Three charged spinless bosons on a sphere around a monopole

Three charged spinless bosons move on a continuous sphere of radius R = 0.5 bohr, pierced evenly by four flux quanta (all Landau levels, no Zeeman term). In units of R and ħ²/mR², and with kinetic momenta π, H = Σ½πᵢ² + ΣV over three pairs, with V = 0.5/r along the chord r. E is the lowest level with L = 3.

Bounds are rounded outwards (lower ones down, upper ones up). Gaps come from the printed numbers.

Shells l = 2, 3, 4, 5, … have energies 1, 4, 8, 13, … This symmetry first occurs in the configuration (2)³, and has 1, 3, 2, 2, 2, 5, 2, … multiplets at kinetic energies 3, 6, 9, 10, 12, 13, 15, … So r ≤ 2 gives E ≥ 3 + 3 × 0.25 = 3.75.

In Legendre polynomials 1/r = ΣPₖ and r = 4/3 − (4/5)P₁ − (4/21)P₂ − (4/45)P₃ − (4/77)P₄ − … By exchange symmetry and angular momentum J, that state and the first of some other symmetries have these numbers of pairs.
pair | J | ⟨1/r⟩ = ⟨P₀⟩ + ⟨P₁⟩ + … | ⟨r⟩ | L = 3 | L = 2 | L = 4 | L = 0
(2)², symmetric | 0 | 1 − 2/3 + 2/7 − 1/14 + 1/126 = 5/9 | 20/11 | 0 | 7/5 | 0 | 0
(2)², symmetric | 2 | 1 − 1/3 − 3/49 + 2/49 + 1/441 = 286/441 | 2600/1617 | 15/7 | 4/7 | 11/7 | 3
(2)², symmetric | 4 | 1 + 4/9 + 4/49 + 1/196 + 1/15876 ≈ 1.5312 | 0.96177 | 6/7 | 36/35 | 10/7 | 0
For L = 3, first order is 3 + 0.5 × (1.3897 + 1.3125), so E ≤ 4.352. Bazley's V ≥ Π(ΠV⁻¹Π)⁻¹Π, with Π projecting on this configuration, puts 1/⟨r⟩ for ⟨1/r⟩, giving 3 + 0.5 × (1.3327 + 0.8912) ≈ 4.112. The untouched levels start at 6, so E ≥ 4.111.

Projecting V + c on all products under a kinetic cut leaves the others above cut − 3c. For example 1/(V + 14.5) ≈ 0.0668 − 0.00200P₁ − 0.00184P₂ − 0.00171P₃ − … Against Rayleigh–Ritz there, relative to the Coulomb shift 1.29:
cut | multiplets | c | lower | upper | gap | time
10 | 6 | 1.9 | 4.247 | 4.301 | 4.2% | 30 ms
15 | 15 | 3.5 | 4.261 | 4.297 | 2.8% | 40 ms
22 | 34 | 5.9 | 4.269 | 4.295 | 2.0% | 0.11 s
33 | 73 | 9.5 | 4.275 | 4.293 | 1.4% | 0.37 s
48 | 150 | 14.5 | 4.279 | 4.291 | 0.93% | 9.8 s (with set-up for all rows)
At the last cut c = 0 would give 4.259. Altogether 4.279 ≤ E ≤ 4.291. In the trial state's main configurations, the projected (and trial) state has weight 0.988 (0.986) in (2)³, 0.011 (0.012) in (2)²(3) and 0.001 (0.001) in (2)(3)², and its pairs average P₁ ≈ −0.141 (−0.142), P₂ ≈ −0.048 (−0.051) and P₃ ≈ 0.023 (0.023).

The same method encloses those other symmetries' lowest levels.
symmetry | first in | first order | lowest level | against E
L = 2 | (2)³ | 3 + 0.5 × (0.7778 + 0.3706 + 1.5749) ≈ 4.362 | [4.282, 4.301] | order undecided
L = 4 | (2)³ | 3 + 0.5 × (1.0191 + 2.1874) ≈ 4.603 | [4.501, 4.528] | 0.210 to 0.249 above
L = 0 | (2)³ | 3 + 0.5 × (1.9456) ≈ 3.973 | [3.97141, 3.97145] | 0.30755 to 0.31959 below